A sum of squares for a multi-spin Ising model in a transverse field on a cube

Each site has a spin ½ with Pauli matrices X, Y, Z, and a string is a product of these. Enclose the lowest eigenvalue E₀ of
  (a) H = 3Z₁Z₂Z₃Z₄ + 3Z₁Z₂Z₅Z₆ + 3Z₁Z₄Z₅Z₈ + 3Z₂Z₃Z₆Z₇ + 3Z₃Z₄Z₇Z₈ + 3Z₅Z₆Z₇Z₈ − 5X₁ − 5X₂ − 5X₃ − 5X₄ − 5X₅ − 5X₆ − 5X₇ − 5X₈
  (b) H = −Z₁Z₂Z₃Z₄ − Z₁Z₂Z₅Z₆ − Z₁Z₄Z₅Z₈ − Z₂Z₃Z₆Z₇ − Z₃Z₄Z₇Z₈ − Z₅Z₆Z₇Z₈ − 2X₁ − 2X₂ − 2X₃ − 2X₄ − 2X₅ − 2X₆ − 2X₇ − 2X₈

(a) Giving each term its own lowest eigenvalue, E₀ ≥ −58. The aim is to write the energy as a constant plus squares A†A, whose means cannot be negative. H is unchanged by the site permutations (1 2 3 7 8 5)(4 6), (1 3)(5 7) and (1 6)(4 7). Average the ground state over the group that these generate, and write ≃ between operators that then have equal means. Then H ≃ 18Z₁Z₂Z₃Z₄ − 40X₁. In A†A, two strings with real coefficients leave a cross term only if they commute, and a relative factor i reverses that. Take
  A₁ = 10 + 2Z₁Z₂Z₅Z₆ + 2Z₁Z₄Z₅Z₈ − X₄ − 8X₅ + 2iZ₂Y₃Z₆Z₇ − 2iZ₂Z₃Y₆Z₇ + iY₅Z₆Z₇Z₈
    A₁†A₁ = 182 + 40Z₁Z₂Z₅Z₆ + 40Z₁Z₄Z₅Z₈ − 20X₄ − 160X₅ + 8Z₂Z₄Z₆Z₈ − 4Z₁Z₂X₄Z₅Z₆ − 8Z₁Z₃Z₅X₆Z₇ + 4Z₁Z₂X₅Z₇Z₈ + 4Z₁Z₄X₅Z₆Z₇ + 16X₄X₅ + 16Z₅Z₆Z₇Z₈ − 8X₃X₆ + 4Z₂Y₃Y₅Z₈ ≃ 182 + 96Z₁Z₂Z₃Z₄ − 180X₁ + 8Z₁Z₂Z₇Z₈ − 4Z₁Z₂Z₃Z₄X₅ + 8X₁X₃ + 4Y₁Z₂Y₇Z₈
  A₂ = 3Z₂Z₃Z₆Z₇ − 2Z₃Z₄Z₇Z₈ − 3iY₂Z₃Z₆Z₇ + iZ₃Z₄Z₇Y₈
    A₂†A₂ = 23 − 12Z₂Z₄Z₆Z₈ − 18X₂ − 4X₈ − 6Y₂Z₄Z₆Y₈ ≃ 23 − 12Z₁Z₂Z₇Z₈ − 22X₁ − 6Y₁Z₂Y₇Z₈
Let W = 3A₁†A₁ + 2A₂†A₂, and compare it with the energy term by term:
operator | coefficient in W | in 16H
Z₁Z₂Z₃Z₄ | 3·96 = 288 | 288
X₁ | 3·(−180) + 2·(−22) = −584 | −640
Z₁Z₂Z₇Z₈ | 3·8 + 2·(−12) = 0 | 0
Z₁Z₂Z₃Z₄X₅ | 3·(−4) = −12 | 0
X₁X₃ | 3·8 = 24 | 0
Y₁Z₂Y₇Z₈ | 3·4 + 2·(−6) = 0 | 0
1 | 3·182 + 2·23 = 592 | 0
So 16H ≃ W − 592 − 56X₁ + 12Z₁Z₂Z₃Z₄X₅ − 24X₁X₃. As ⟨W⟩ ≥ 0 and no string's mean exceeds 1 in size, E₀ ≥ (−592 − 56 − 12 − 24)/16 = −171/4 = −42.75.

For an upper bound, take the state with X₁ = X₂ = X₃ = X₄ = X₅ = X₆ = X₇ = X₈ = 1. Only products of the fixed strings have nonzero means, so ⟨Z₁Z₂Z₃Z₄⟩ = ⟨Z₁Z₂Z₅Z₆⟩ = ⟨Z₁Z₄Z₅Z₈⟩ = ⟨Z₂Z₃Z₆Z₇⟩ = ⟨Z₃Z₄Z₇Z₈⟩ = ⟨Z₅Z₆Z₇Z₈⟩ = 0. This gives ⟨H⟩ = −5 − 5 − 5 − 5 − 5 − 5 − 5 − 5 = −40.

Hence −42.75 ≤ E₀ ≤ −40, a gap of 6.9% of the trial energy's depth below the spectrum's mean (at 0). Numerically (uncertified) E₀ ≈ −41.4561, so the upper bound has 53% of the slack. Of the unrounded lower bound's slack in the ground state, in shares rounded to add up, the squares in turn hold 22%, 11%, and the leftover terms 67%.

(b) Term by term, E₀ ≥ −22. Average as before. Then H ≃ −6Z₁Z₂Z₃Z₄ − 16X₁. Take
  A₁ = 6 − 2Z₁Z₄Z₅Z₈ − 5X₁ − iZ₁Y₂Z₅Z₆ + iZ₁Z₄Y₅Z₈
    A₁†A₁ = 67 − 24Z₁Z₄Z₅Z₈ − 60X₁ − 4X₅ + 10Y₁Y₂Z₅Z₆ − 10Y₁Z₄Y₅Z₈ ≃ 67 − 24Z₁Z₂Z₃Z₄ − 64X₁
Let W = A₁†A₁:
operator | in W | in 4H
Z₁Z₂Z₃Z₄ | −24 | −24
X₁ | −64 | −64
1 | 67 | 0
So 4H ≃ W − 67. As ⟨W⟩ ≥ 0, E₀ ≥ −67/4 = −16.75.

For an upper bound, take the state with X₁ = X₂ = X₃ = X₄ = X₅ = X₆ = X₇ = X₈ = 1. Then ⟨Z₁Z₂Z₃Z₄⟩ = ⟨Z₁Z₂Z₅Z₆⟩ = ⟨Z₁Z₄Z₅Z₈⟩ = ⟨Z₂Z₃Z₆Z₇⟩ = ⟨Z₃Z₄Z₇Z₈⟩ = ⟨Z₅Z₆Z₇Z₈⟩ = 0. This gives ⟨H⟩ = −2 − 2 − 2 − 2 − 2 − 2 − 2 − 2 = −16.

Hence −16.75 ≤ E₀ ≤ −16, a gap of 4.7% of the trial energy's depth below the spectrum's mean (at 0). Numerically E₀ ≈ −16.3950, so the upper bound has 53% of the slack.